Envelope bounds from Coulomb and oscillator tangents

(a) A particle in two dimensions has H = −∇² + V with V = −1/(2√r) + ln r − 4/(r + 2) (ħ²/2m = 1). E(n, ℓ) is the level with n radial nodes and angular momentum ℓ. Enclose E(1, 0), E(1, 5) and E(2, 1).
(b) As in (a), with V = −4/√r + ln r − 4/(r + 2).
(c) As in (a), with V = −8/√r + ln r − 4/(r + 2).

Bounds are rounded outwards (lower ones down, upper ones up). Percentage gaps come from the rounded numbers as printed.

(a) Here V′ = 1/r + 1/(4r^(3/2)) + 4/(r + 2)², and
  (r²V′)′ = 16r/(r + 2)³ + 1/(8√r) + 1 ≥ 0
  (V′/r)′ = −4(3r + 2)/(r²(r + 2)³) − 5/(8r^(7/2)) − 2/r³ ≤ 0
So V is convex in −1/r and concave in r². It lies above each tangent A − Z/r, with levels A − Z²/(2n + 2ℓ + 1)², and below each tangent B + ω²r², with levels B + ω(4n + 2ℓ + 2).

E(1, 0). The best Coulomb contact solves r³V′ = 9/2, near r = 1.63. At r = 16/9, Z = r²V′ = 7795/2601 and A = V + rV′ = 1165/4624 + ln(16/9), so E ≥ 1165/4624 + ln(16/9) − (7795/7803)² > −0.18. For the oscillator r³V′ = 18 near 3.35. At r = 4, ω² = V′/(2r) = 113/2304 and B = V − rV′/2 = ln 4 − 245/144, so E ≤ ln 4 − 245/144 + 6√(113/2304) < 1.02.

E(1, 5). The best Coulomb contact solves r³V′ = 169/2, near r = 7.72. At r = 121/16, Z = r²V′ = 1006753/93636 and A = V + rV′ = 211562/257499 + ln(121/16), so E ≥ 211562/257499 + ln(121/16) − (1006753/1217268)² > 2.16. For the oscillator r³V′ = 128 near 9.69. At r = 9, ω² = V′/(2r) = 2005/235224 and B = V − rV′/2 = ln 9 − 3545/2904, so E ≤ ln 9 − 3545/2904 + 16√(2005/235224) < 2.46.

E(2, 1). The best Coulomb contact solves r³V′ = 49/2, near r = 3.95. At r = 4, Z = r²V′ = 113/18 and A = V + rV′ = 47/72 + ln 4, so E ≥ 47/72 + ln 4 − (113/126)² > 1.23. For the oscillator r³V′ = 72 near 7.08. At r = 25/4, ω² = V′/(2r) = 63916/3403125 and B = V − rV′/2 = ln(25/4) − 6179/4356, so E ≤ ln(25/4) − 6179/4356 + 12√(63916/3403125) < 2.06.

The bounds, and their gap as a share of the state's kinetic energy, are
level | lower | upper | numerical (uncertified) | kinetic energy (uncertified) | gap
E(1, 0) | −0.18 | 1.02 | 0.510 | 0.811 | 148%
E(1, 5) | 2.16 | 2.46 | 2.277 | 0.697 | 43%
E(2, 1) | 1.23 | 2.06 | 1.652 | 0.740 | 112%

(b) Here V′ = 1/r + 2/r^(3/2) + 4/(r + 2)², and
  (r²V′)′ = 16r/(r + 2)³ + 1/√r + 1 ≥ 0
  (V′/r)′ = −4(3r + 2)/(r²(r + 2)³) − 5/r^(7/2) − 2/r³ ≤ 0
So V is convex in −1/r and concave in r².

E(1, 0). The best Coulomb contact solves r³V′ = 9/2, near r = 1.16. At r = 1, Z = r²V′ = 31/9 and A = V + rV′ = −17/9, so E ≥ −17/9 − (31/27)² = −2338/729 > −3.21. For the oscillator r³V′ = 18 near 2.56. At r = 9/4, ω² = V′/(2r) = 19640/70227 and B = V − rV′/2 = ln(9/4) − 8711/1734, so E ≤ ln(9/4) − 8711/1734 + 6√(19640/70227) < −1.03.

E(1, 5). The best Coulomb contact solves r³V′ = 169/2, near r = 6.24. At r = 25/4, Z = r²V′ = 59005/4356 and A = V + rV′ = 449/5445 + ln(25/4), so E ≥ 449/5445 + ln(25/4) − (59005/56628)² > 0.82. For the oscillator r³V′ = 128 near 7.94. At r = 9, ω² = V′/(2r) = 713/58806 and B = V − rV′/2 = ln 9 − 1945/726, so E ≤ ln 9 − 1945/726 + 16√(713/58806) < 1.28.

E(2, 1). The best Coulomb contact solves r³V′ = 49/2, near r = 3.06. At r = 25/9, Z = r²V′ = 124195/16641 and A = V + rV′ = ln(25/9) − 5089/9245, so E ≥ ln(25/9) − 5089/9245 − (124195/116487)² > −0.67. For the oscillator r³V′ = 72 near 5.69. At r = 25/4, ω² = V′/(2r) = 94408/3403125 and B = V − rV′/2 = ln(25/4) − 6901/2178, so E ≤ ln(25/4) − 6901/2178 + 12√(94408/3403125) < 0.67.

The bounds, and their gap as a share of the state's kinetic energy, are
level | lower | upper | numerical (uncertified) | kinetic energy (uncertified) | gap
E(1, 0) | −3.21 | −1.03 | −2.101 | 1.53 | 142%
E(1, 5) | 0.82 | 1.28 | 0.987 | 1.06 | 43%
E(2, 1) | −0.67 | 0.67 | −0.045 | 1.21 | 111%

(c) Here V′ = 1/r + 4/r^(3/2) + 4/(r + 2)², and
  (r²V′)′ = 16r/(r + 2)³ + 2/√r + 1 ≥ 0
  (V′/r)′ = −4(3r + 2)/(r²(r + 2)³) − 10/r^(7/2) − 2/r³ ≤ 0
So V is convex in −1/r and concave in r².

E(1, 0). The best Coulomb contact solves r³V′ = 9/2, near r = 0.891. At r = 1, Z = r²V′ = 49/9 and A = V + rV′ = −35/9, so E ≥ −35/9 − (49/27)² = −5236/729 > −7.19. For the oscillator r³V′ = 18 near 2.05. At r = 9/4, ω² = V′/(2r) = 28888/70227 and B = V − rV′/2 = ln(9/4) − 14491/1734, so E ≤ ln(9/4) − 14491/1734 + 6√(28888/70227) < −3.69.

E(1, 5). The best Coulomb contact solves r³V′ = 169/2, near r = 5.17. At r = 49/9, Z = r²V′ = 683473/40401 and A = V + rV′ = ln(49/9) − 26981/31423, so E ≥ ln(49/9) − 26981/31423 − (683473/525213)² > −0.86. For the oscillator r³V′ = 128 near 6.63. At r = 25/4, ω² = V′/(2r) = 129256/3403125 and B = V − rV′/2 = ln(25/4) − 11257/2178, so E ≤ ln(25/4) − 11257/2178 + 16√(129256/3403125) < −0.21.

E(2, 1). The best Coulomb contact solves r³V′ = 49/2, near r = 2.46. At r = 9/4, Z = r²V′ = 10833/1156 and A = V + rV′ = ln(9/4) − 1829/867, so E ≥ ln(9/4) − 1829/867 − (10833/8092)² > −3.10. For the oscillator r³V′ = 72 near 4.70. At r = 4, ω² = V′/(2r) = 31/288 and B = V − rV′/2 = ln 4 − 115/18, so E ≤ ln 4 − 115/18 + 12√(31/288) < −1.06.

The bounds, and their gap as a share of the state's kinetic energy, are
level | lower | upper | numerical (uncertified) | kinetic energy (uncertified) | gap
E(1, 0) | −7.19 | −3.69 | −5.530 | 2.55 | 137%
E(1, 5) | −0.86 | −0.21 | −0.640 | 1.54 | 42%
E(2, 1) | −3.10 | −1.06 | −2.219 | 1.86 | 110%